15 free fermions in a polyomino of 13 squares

A B C · ·
D E F G H
I J K L M

A to M are unit squares. Spinless fermions fill the lowest 15 levels λₙ of the continuum −∇² in their union, which has hard walls. Bound each level and the total energy. Do these levels obey Pólya's conjecture?

Bounds are rounded outwards (lower ones down, upper ones up), and the levels' ratios to Pólya's bound are rounded down. Gaps and percentages come from the printed bounds.

With area 13, the Li–Yau bound on the sum is 2π×15²/13 ≥ 108.7. Cutting the region into rectangles, and freeing each side that isn't entirely wall, lowers every level. A rectangle's levels are π² times the sum of (half-waves/length)² along x and y:

piece | size | hard on | levels/π²
ABCDEFIJK | 3×3 | left, bottom, top | (1/6)² + (1/3)² = 5/36; (1/2)² + (1/3)² = 13/36; (1/6)² + (2/3)² = 17/36; (1/2)² + (2/3)² = 25/36; (5/6)² + (1/3)² = 29/36; (1/6)² + 1 = 37/36; (5/6)² + (2/3)² = 41/36; (1/2)² + 1 = 5/4; (7/6)² + (1/3)² = 53/36; (5/6)² + 1 = 61/36; (1/6)² + (4/3)² = 65/36; (7/6)² + (2/3)² = 65/36; too high: (1/2)² + (4/3)² = 73/36
GHLM | 2×2 | right, bottom, top | (1/4)² + (1/2)² = 5/16; (3/4)² + (1/2)² = 13/16; (1/4)² + 1 = 17/16; (3/4)² + 1 = 25/16; too high: (5/4)² + (1/2)² = 29/16

Hard partitions raise every level:

piece | size | levels/π²
ABCDEFIJK | 3×3 | (1/3)² + (1/3)² = 2/9; (1/3)² + (2/3)² = 5/9; (2/3)² + (1/3)² = 5/9; (2/3)² + (2/3)² = 8/9; (1/3)² + 1 = 10/9; 1 + (1/3)² = 10/9; (2/3)² + 1 = 13/9; 1 + (2/3)² = 13/9; (1/3)² + (4/3)² = 17/9; (4/3)² + (1/3)² = 17/9; 1 + 1 = 2; too high: (2/3)² + (4/3)² = 20/9
GHLM | 2×2 | (1/2)² + (1/2)² = 1/2; (1/2)² + 1 = 5/4; 1 + (1/2)² = 5/4; 1 + 1 = 2; too high: (1/2)² + (3/2)² = 5/2

Crouzeix–Raviart levels μₙ on triangles of diameter at most h give 1/λₙ ≤ 1/μₙ + (0.1893h)² (Liu). This proves λ₁₇ ≥ 20.9, which lets the Lehmann–Goerisch method turn 16 piecewise polynomial Ritz functions into lower bounds. Level by level, there are four lower bounds and two upper ones:

n | ≥ cut | ≥ enclosing 5×3 box | ≥ Liu | ≥ Lehmann | ≤ Ritz | ≤ partitioned
1 | 1.37 | 1.49 | 1.89 | 1.90735 | 1.90737 | 2.20
2 | 3.08 | 2.67 | 3.45 | 3.46450 | 3.46451 | 4.94
3 | 3.56 | 4.64 | 5.19 | 5.22149 | 5.22150 | 5.49
4 | 4.66 | 4.78 | 5.38 | 5.41703 | 5.41704 | 5.49
5 | 6.85 | 5.96 | 7.60 | 7.66254 | 7.66256 | 8.78
6 | 7.95 | 7.41 | 8.78 | 8.87417 | 8.87419 | 10.97
7 | 8.01 | 7.93 | 10.35 | 10.44298 | 10.44302 | 10.97
8 | 10.14 | 10.26 | 11.09 | 11.19889 | 11.19895 | 12.34
9 | 10.48 | 10.70 | 11.50 | 11.61817 | 11.61823 | 12.34
10 | 11.24 | 10.96 | 13.18 | 13.35505 | 13.35513 | 14.26
11 | 12.33 | 11.44 | 13.84 | 14.03094 | 14.03104 | 14.26
12 | 14.53 | 13.42 | 15.68 | 15.91881 | 15.91913 | 18.65
13 | 15.42 | 14.25 | 16.44 | 16.68721 | 16.68761 | 18.65
14 | 16.72 | 15.30 | 18.26 | 18.51536 | 18.51815 | 19.74
15 | 17.82 | 16.18 | 19.35 | 19.73910 | 19.73922 | 19.74

Below, bracketing sums the cut and partitioned columns, and the finer Liu row and the last row sum theirs. The other rows are separate runs. Rows with a polynomial degree use Lehmann–Goerisch and Ritz, on meshes that are plain or graded towards the re-entrant corners. Liu's totals are compared with the last upper bound.

method | size | total ≥ | total ≤ | gap/upper | time
bracketing | 2 and 2 pieces | 144 | 179 | 20% | –
Liu, h = 0.50 | 296 edges | 137.2 | – | 16% | 30 ms
Liu, h = 0.13 | 4928 edges | 161.9 | – | 1.3% | 0.4 s
degree 2 | 89 functions | no bound, as Ritz value 16 is 23.44 | 173.5 | – | 4 ms
degree 3 | 211 functions | 158.1 | 164.7 | 4.0% | 20 ms
degree 3, graded | 313 functions | 159.6 | 164.6 | 3.0% | 20 ms
degree 5, graded | 1191 functions | 164.0535 | 164.0577 | 0.0026% | 50 ms

Pólya's λₙ ≥ 4πn/13 holds for all 15: in order, the levels are at least 1.97, 1.79, 1.80, 1.40, 1.58, 1.53, 1.54, 1.44, 1.33, 1.38, 1.31, 1.37, 1.32, 1.36, 1.36 times as high. Summed, it would give 115.9, or 71% of the last upper bound.